Frustrating spins 1/2 on a doubly bridged pair of tetrahedra

All 8 sites have spin s = 1/2. H = Σ J Sᵢ·Sⱼ over 14 bonds:
J = 4 on 1–3, 1–4, 2–3, 2–4, 5–7, 5–8, 6–7, 6–8
J = 1 on 3–6, 4–5
J = x on 1–2, 3–4, 5–6, 7–8
As x rises from 0, bound the first point x* at which the ground state's total spin changes.

Bounds are rounded outwards (lower ones down, upper ones up), and the intercepts and slopes of the states' lines are rounded up.

Write H = A + xB. For x ≤ 0, Lieb–Mattis applies to the sublattices {1,2,5,6} and {3,4,7,8}, of spins 4×1/2 = 2 and 4×1/2 = 2, so S = 0. Let E be the lowest energy with S = 0, and F that of the other 4 sectors. Certified diagonalization (<0.1 s) gives, at x = 0:
S | multiplets | energy ≥ | slope ⟨B⟩ ≤
0 | 14 | −16.050 | 1.000
1 | 28 | −12.399 | 0.998
2 | 20 | −7.949 | 0.997
3 | 7 | −0.032 | 1.001
The one sector left out has energy ≥ 8.499.

Split B into solvable pieces:
  S₁·S₂ ≥ −(1/2)×(1/2 + 1) = −0.75; likewise S₇·S₈
  S₃·S₄ ≥ −(1/2)×(1/2 + 1) = −0.75; likewise S₅·S₆
So B ≥ −2×0.75 − 2×0.75 = −3. By Weyl, F ≥ −12.399 − 3x while E's state at x = 0 gives E ≤ −16.049 + 1x, so x* ≥ 3.65/4 ≥ 0.912.

E and F are concave, so they lie above their chords and below their states' lines ⟨A⟩ + x⟨B⟩. The spin holds while one of E's lines is under F's chords, and has changed once one of F's lines is under E's chords.
x = 2: E ≥ −14.052 with line −16.048 + 0.999x, and F ≥ −10.407 (S = 1) with line −12.395 + 0.995x.
  [0, 2] is safe: at worst, at 2, −14.050 < −10.407.

So S = 0 for every x up to 2, and x* is larger, if it exists. Classical spins start to cant near 4.00. Further diagonalization finds a ground state with S = 0 at x = 3, 5 and 10.